Bound states of a network with six attractive vertices and four leads

The wires are BC, CI, DL, FH, GI, GJ, JK of length 1; AB, AJ, BD, BE, CF, FG, JL of length 2. Half-infinite leads start at C (two of them), E and J. A continuous ψ has the energy ∫ψ′² + Σαψ(vertex)², with α = −1 at A, C, D, E, I and L; α = 0 at B, G, H and K; α = 2 at F and J. Count the levels λ = −κ² below the continuum, and bound them.

Bounds on λ and κ are rounded outwards (lower ones down, upper ones up), and for the supersolution κ coth κℓ is rounded down and κ/sinh κℓ up. Percentages and factors come from the printed bounds, and are rounded up.

For given vertex values, named after the vertices, the least energy is approached with ψ linear on the wires and nearly constant on the leads:

5B²/2 + 3C²/2 + D²/2 − E²/2 + 4F² + 5G²/2 + H² + I² + 5J² + K² + L²/2 − AB − AJ − 2BC − BD − BE − CF − 2CI − 2DL − FG − 2FH − 2GI − 2GJ − 2JK − JL
= −(1/2)(E + B)² + (H − F)² + (K − J)² + (1/2)(D − B − 2L)² + 3(F − C/6 − G/6)² + (I − C − G)² + (5/12)(C − 12B/5 − 13G/5)² − (7/5)(G + 13B/7 + 5J/7)² − (3/2)(L + 2B/3 + J/3)² + (235/42)(B − 21A/235 + 92J/235)² − (21/470)(A + 143J/21)² + (128/21)J².

With four negative squares, there are exactly four negative levels.

Cutting every wire at its midpoint lowers all levels, and forcing ψ = 0 at a vertex's neighbours raises the lowest. Either way, each attractive vertex is left at the centre of a star, whose κ solves one equation.

vertex | cut star | pinned star
A | κ[2 tanh(κ)] = 1, κ ≤ 0.772 | unbound: Σ1/ℓ = 1 ≥ 1
C | κ[2 + 2 tanh(κ/2) + tanh(κ)] = 1, κ ≤ 0.369 | unbound: Σ1/ℓ = 5/2 ≥ 1
D, L | κ[tanh(κ/2) + tanh(κ)] = 1, κ ≤ 0.888 | unbound: Σ1/ℓ = 3/2 ≥ 1
E | κ[1 + tanh(κ)] = 1, κ ≤ 0.64 | κ[1 + coth(2κ)] = 1, κ ≥ 0.398
I | κ[2 tanh(κ/2)] = 1, κ ≤ 1.044 | unbound: Σ1/ℓ = 2 ≥ 1

So −1.09 ≤ λ₁ ≤ −0.158.

For given vertex values, the least energy plus κ²∫ψ² is a quadratic form. Its matrix Q has the diagonal α + κ×(leads) + Σκ coth κℓ and the off-diagonals −κ/sinh κℓ. At κ = 0.72, (κ coth κℓ, κ/sinh κℓ) is (1.167, 0.919) for ℓ = 1; (0.805, 0.362) for ℓ = 2. Rounded down and applied to (8, 8, 4, 53, 6, 1, 4, 1, 6, 5, 4, 52), Q gives

A: 0.610×8 − 0.362×(8 + 5) = 0.174
B: 3.582×8 − 0.362×(8 + 53 + 6) − 0.919×4 = 0.726
C: 3.579×4 − 0.919×(8 + 6) − 0.362×1 = 1.088
D: 0.972×53 − 0.362×8 − 0.919×52 = 0.832
E: 0.525×6 − 0.362×8 = 0.254
F: 4.777×1 − 0.362×(4 + 4) − 0.919×1 = 0.962
G: 3.139×4 − 0.362×1 − 0.919×(6 + 5) = 2.085
H: 1.167×1 − 0.919×1 = 0.248
I: 1.334×6 − 0.919×(4 + 4) = 0.652
J: 6.664×5 − 0.362×(8 + 52) − 0.919×(4 + 4) = 4.248
K: 1.167×4 − 0.919×5 = 0.073
L: 0.972×52 − 0.919×53 − 0.362×5 = 0.027

Such a positive vector with no negative row (a supersolution) makes Q positive semidefinite, so λ₁ ≥ −0.5184. In general Q has one negative pivot for each level below −κ². Take the pivots from A to L.

At κ = 0.71 they are 0.596, 3.33, 3.29, 0.918, 0.463, 4.72, 3.10, 0.981, 0.782, 6.00, 1.02, 0.00066, and at 0.709 the negative one is L's −0.0025, so −0.5041 ≤ λ₁ ≤ −0.5026.
At κ = 0.465 they are 0.273, 2.29, 2.30, 0.610, −0.011, 4.40, 2.74, 0.856, 1.11, 6.57, 0.929, 0.012, and at 0.464 the negative ones are E's −0.013 and L's −0.024, so −0.21623 ≤ λ₂ ≤ −0.21529.
At κ = 0.321 they are 0.134, 1.10, 1.40, 0.279, −0.805, 4.05, 2.58, 0.791, 0.141, −1.33, 1.76, 0.0035, and at 0.32 the negative ones are E's −0.84, J's −1.5 and L's −0.059, so −0.10305 ≤ λ₃ ≤ −0.10240.
At κ = 0.127 they are 0.021, −8.89, 1.89, 0.542, −0.338, 3.90, 2.46, 0.744, 0.016, 0.893, −0.109, 2.04, and at 0.126 the negative ones are B's −9.1, E's −0.34, K's −13 and L's −1.0, so −0.01613 ≤ λ₄ ≤ −0.01587.

Against those upper bounds, κ² of the deepest cut stars overstates the binding energies by at most a factor of 2.2, a factor of 3.7, a factor of 7.8 and a factor of 38, and the supersolution, with κ set just above the numerical ground state's, overstates the first by at most 3.2%.